8 repelling beads joined by 12 springs

Classical beads a to h move in three dimensions. Each of the springs ab, ae, bc, bf, bg, cd, cg, de, dh, ef, fg, gh has the energy r²/2, and each of the 28 pairs of beads adds 1/r, r being their distance. Springs can cross. Enclose the lowest energy E₀.

Bounds are rounded outwards (lower ones down, upper ones up), the best c down, and energies in other dimensions up. Gaps come from the printed bounds.

For any w > 0, 1/r ≥ m(w) − wr²/2 with m = (3/2)w^(1/3), and equality at w = 1/r³. Giving each pair a weight w leaves Σ m(w) plus a quadratic form in the positions, with the matrix Ω = L − L(w), where L is the springs' graph Laplacian and L(w) that of the weights. So Ω ⪰ 0 proves E₀ ≥ Σ m(w).

Equal weights. The degrees are 2, 4, 3, 3, 3, 3, 4, 2, and det(λ − L) = λ(λ − 2)(λ² − 6λ + 6)(λ² − 8λ + 14)². Its lowest nonzero root, 1.2679, must cover the eigenvalue 8w of L(w), so w = 0.1584 (rounded down) and E₀ ≥ 22.72.

Paths. There are 12, 15, 1 pairs at graph distances D = 1, 2, 3. Try w = c/D³. By Cauchy–Schwarz a pair's r² is at most D times the sum of r² along a shortest path, so it loads each spring there by c/D², shared equally among such paths. The loads, divided by c, are
de: 1 + 4/4 + (1/2)/9 = 2.0556
ab gh: 1 + 3/4 + (1/2)/9 = 1.8056
cd ef: 1 + 3/4 = 1.75
bc fg: 1 + (5/2)/4 = 1.625
ae bg dh: 1 + 2/4 + (1/2)/9 = 1.5556
bf cg: 1 + (3/2)/4 = 1.375
Loads up to 1 keep Ω ⪰ 0, so c ≈ 0.4865. The unrounded c gives m ≈ 1.1797, 0.5899, 0.3932 and E₀ ≥ 23.39. Testing Ω directly allows c = 0.6388, for 25.62.

Free weights. E is convex in the Gram matrix of the beads, so its minimum in 7 dimensions is easy to find, and its unrounded distances give the best w, here rounded down.
pairs | D | r | w | m
ab gh | 1 | 1.301 | 0.454 | 1.1529
ae dh | 1 | 1.211 | 0.563 | 1.2386
bc fg | 1 | 1.187 | 0.598 | 1.2637
bf cg | 1 | 1.091 | 0.769 | 1.3743
bg | 1 | 1.187 | 0.597 | 1.2630
cd ef | 1 | 1.259 | 0.5 | 1.1906
de | 1 | 1.403 | 0.362 | 1.0690
ac fh | 2 | 2.100 | 0.107 | 0.7121
ad eh | 2 | 2.281 | 0.0842 | 0.6574
af ch | 2 | 1.617 | 0.236 | 0.9270
ag bh | 2 | 2.306 | 0.0815 | 0.6503
bd eg | 2 | 1.894 | 0.147 | 0.7916
be dg | 2 | 1.548 | 0.269 | 0.9683
ce df | 2 | 1.882 | 0.15 | 0.7970
cf | 2 | 1.817 | 0.166 | 0.8244
ah | 3 | 3.130 | 0.0326 | 0.4792
Ω has the diagonal 0.442, 1.085, 0.474, 0.925, 0.925, 0.474, 1.085, 0.442, and exact elimination finds only the positive pivots 0.442, 0.410, 0.270, 0.289, 0.005, 0.008, 0.005. So E₀ ≥ 27.083. Weights of 14 digits (<0.01 s) give 27.095781, and with the best of 150 descents in 3D,
27.095781 ≤ E₀ ≤ 27.095782.

Relative to the upper bound, the gap is 16% with equal weights, 14% with paths, 5.4% with the best c and under 0.0001% with free weights. The relaxed optimum spans 3 dimensions (numerically), with Σx² = 6.57, 2.43, 1.66 along its principal axes. The best energies found in 1D (33.0032) and in 2D (28.1335) obey the same bound.